Quantum Max Cut on a bipartite graph with 6 vertices and 6 edges

On 6 qubits, hᵢⱼ = (1 − SWAPᵢⱼ)/2 projects on a singlet. Bound the top eigenvalue λ of Σ hᵢⱼ over the 6 edges 1–2, 2–3, 2–4, 2–6, 4–5, 5–6.

Bounds are rounded outwards (lower ones down, upper ones up). Percentages come from the printed bounds, and the share of λ that the matching achieves is rounded down.

Any state's score bounds λ from below. A maximum cut, {1,3,4,6} | {2,5}, takes every edge, and scores 6/2 as a product state. Singlets on the matching 2–6, 4–5 leave 1/4 on the other edges, and score 2 + 4/4 = 3.

From above, a star of d edges has Σh ≤ (d+1)/2, so the positive parts of 2⟨h⟩ − 1 form a fractional matching. Its dual, yᵢ + yⱼ ≥ 1 with y = 1 on {2,5} (0 elsewhere), gives λ ≤ (6 + 2)/2 = 4.

Squares of Hermitian operators are nonnegative, and expand by h² = h and {hᵢⱼ, hᵢₖ} = (hᵢⱼ + hᵢₖ − hⱼₖ)/2.
  (5 − 2(h₁₂ + h₂₃ + h₂₄ + h₂₆))² = 25 − 10(h₁₂ + h₂₃ + h₂₄ + h₂₆) − 2(h₁₃ + h₁₄ + h₁₆ + h₃₄ + h₃₆ + h₄₆), weight 3
  (3 − 2(h₄₅ + h₅₆))² = 9 − 6(h₄₅ + h₅₆) − 2h₄₆, weight 5
The weighted sum is ≥ 0, with constant 3×25 + 5×9 = 120. Dropping non-edges, each coefficient of −h should reach 30:
  1–2, 2–3: 3×10 = 30
  2–4, 2–6: 3×10 = 30
  4–5, 5–6: 5×6 = 30
So λ ≤ 120/30 = 4.

Diagonalization certifies 3.92976 ≤ λ ≤ 3.92977. Measured from the lower end, the stars are 1.8% off and these squares 1.8%. At level k of a hierarchy, a semidefinite program finds the best sum of squares of degree-k polynomials in Paulis or swaps:
  Pauli level 1 (8 moments): λ ≤ 6.0001, 53% off
  swap level 1 (25 moments): λ ≤ 3.9343, 0.12% off
  Pauli level 2 (25 moments): λ ≤ 3.93029, 0.013% off
  swap level 2 (31 moments, 0.1 s): λ ≤ 3.92977, <0.001% off

Uncertified ⟨h⟩ at swap level 1 (in brackets, the top eigenstate), for one edge of each symmetry class: 0.63 (0.63) on 1–2, 0.60 (0.60) on 2–4, 0.74 (0.74) on 4–5.

Total spin 3 scores 0. For each lower total spin S, the top eigenvalue, and its bound from swap level 1 with ⟨hS²⟩ = S(S+1)⟨h⟩ imposed:
  S = 2, irrep [5,1], dimension 6 − 1 = 5: x/2 ≈ 2.618, where x² − 6x + 4 = 0; bound 2.619
  S = 1, irrep [4,2], dimension 15 − 6 = 9: x/2 ≈ 3.930, where x³ − 13x² + 46x − 44 = 0; bound 3.931
  S = 0, irrep [3,3], dimension 20 − 15 = 5: 3.5; bound 3.501
Only S = 1 has a bound reaching λ.

By the printed squares alone, the matching achieves 3/4 ≥ 75.0% of λ.